Three strictly correlated electrons in a dot of 11 squares

In the continuous plane, the density ρ is constant on unit squares, listed with their lowest corners: A (0,0) 0.4, B (1,0) 0.2, C (2,0) 0.1, D (3,0) 0.35, E (0,1) 0.15, F (1,1) 0.15, G (2,1) 0.35, H (3,1) 0.4, J (0,2) 0.15, K (1,2) 0.35, L (2,2) 0.4. Pairs at distance d repel with w = 1/d. V is the least mean repulsion of any plan, a joint distribution of the 3 positions with density ρ.

Bounds on V are rounded outwards (lower ones down, upper ones up). Gaps come from the printed numbers.

With ∫rρ = (6.15, 4.35) and ∫r²ρ = 25.00, the mean d² of a pair is at most (25.00 − 56.75/3) ≈ 6.08, which would need a fixed centre of mass. As w is falling and convex in d², V ≥ 1.216.

A plan on cell centres becomes a continuous one, with the same distances, when all particles slide together across their cells. This one gives V ≤ 1.449:
probability | cells | d² | repulsion, rounded
0.05 | ACL | 4, 8, 4 | 0.500 + 0.354 + 0.500 = 1.354
0.05 | AGJ | 5, 4, 5 | 0.447 + 0.500 + 0.447 = 1.394
0.1 | AGK | 5, 5, 2 | 0.447 + 0.447 + 0.707 = 1.601
0.05 | AHK | 10, 5, 5 | 0.316 + 0.447 + 0.447 = 1.210
0.15 | AHL | 10, 8, 2 | 0.316 + 0.354 + 0.707 = 1.377
0.2 | BHK | 5, 4, 5 | 0.447 + 0.500 + 0.447 = 1.394
0.05 | CEL | 5, 4, 5 | 0.447 + 0.500 + 0.447 = 1.394
0.1 | DEG | 10, 2, 4 | 0.316 + 0.707 + 0.500 = 1.523
0.15 | DFL | 5, 5, 2 | 0.447 + 0.447 + 0.707 = 1.601
0.1 | DGJ | 2, 13, 5 | 0.707 + 0.277 + 0.447 = 1.431

For a lower bound, take any plan and round each coordinate up or down at random, independently and without bias, to a mesh of spacing h. That adds a variance of h²/6 on average, so if w″ ≤ κ the repulsion rises by at most κh²/6 for each pair and axis, or κh² in all. Lowering 1/d to (3c² − d²)/(2c³) for d < c makes κ = 2/c³. Whatever the plan, each cell's weight goes equally to its corners, giving node occupations m. So for any potential u on the nodes, the rounded plan costs at least the mesh bound, Σmu + min(repulsion − Σu), minimized over all their configurations. For h = 1 and c = 2.4, with an optimal u rounded:
y = 0, x = 0, 1, 2, 3, 4: m = 0.1, 0.15, 0.075, 0.1125, 0.0875; u = 0.005, 0.172, 0.229, 0.189, 0.022
y = 1, x = 0, 1, 2, 3, 4: m = 0.1375, 0.225, 0.2, 0.3, 0.1875; u = 0.113, 0.317, 0.428, 0.336, 0.132
y = 2, x = 0, 1, 2, 3, 4: m = 0.075, 0.2, 0.3125, 0.2875, 0.1; u = 0.113, 0.317, 0.425, 0.333, 0.129
y = 3, x = 0, 1, 2, 3: m = 0.0375, 0.125, 0.1875, 0.1; u = 0, 0.167, 0.226, 0.169
Rounded down, Σmu is 0.7581 and the minimum is 0.4555, with particles at (3, 0), (1, 2) and (2, 2).

Finer meshes, with upper bounds from sliding plans across cells of side h (the best of which stands for V in gap/V), give
h | nodes | c | mesh bound | κh², rounded up | V ≥ | V ≤ | gap/V | time
1 | 19 | 2.4 | 1.213 | 0.145 | 1.068 | 1.449 | 29% | 0.02 s
1/2 | 59 | 2.1 | 1.278 | 0.054 | 1.224 | 1.349 | 9.4% | 0.08 s
1/3 | 121 | 2 | 1.295 | 0.028 | 1.267 | 1.337 | 5.3% | 0.3 s
1/4 | 205 | 1.9 | 1.307 | 0.019 | 1.288 | 1.333 | 3.4% | 1 s
1/6 | 439 | 1.9 | 1.3095 | 0.0081 | 1.3014 | 1.3299 | 2.1% | 11 s

Averages over the finest plan (uncertified):
one electron in | the others' centre | nearest neighbour
A, around (0.5, 0.5) | (2.6, 1.8) | 2.3
B, around (1.5, 0.5) | (2.3, 2.1) | 2.0
C, around (2.5, 0.5) | (1.8, 2.1) | 1.9
D, around (3.5, 0.5) | (1.6, 1.8) | 2.1
E, around (0.5, 1.5) | (2.9, 1.3) | 2.2
F, around (1.5, 1.5) | (2.6, 1.5) | 1.9
G, around (2.5, 1.5) | (1.7, 1.5) | 1.9
H, around (3.5, 1.5) | (1.3, 1.5) | 2.0
J, around (0.5, 2.5) | (2.9, 1.2) | 2.1
K, around (1.5, 2.5) | (2.2, 0.9) | 1.9
L, around (2.5, 2.5) | (1.9, 0.9) | 1.9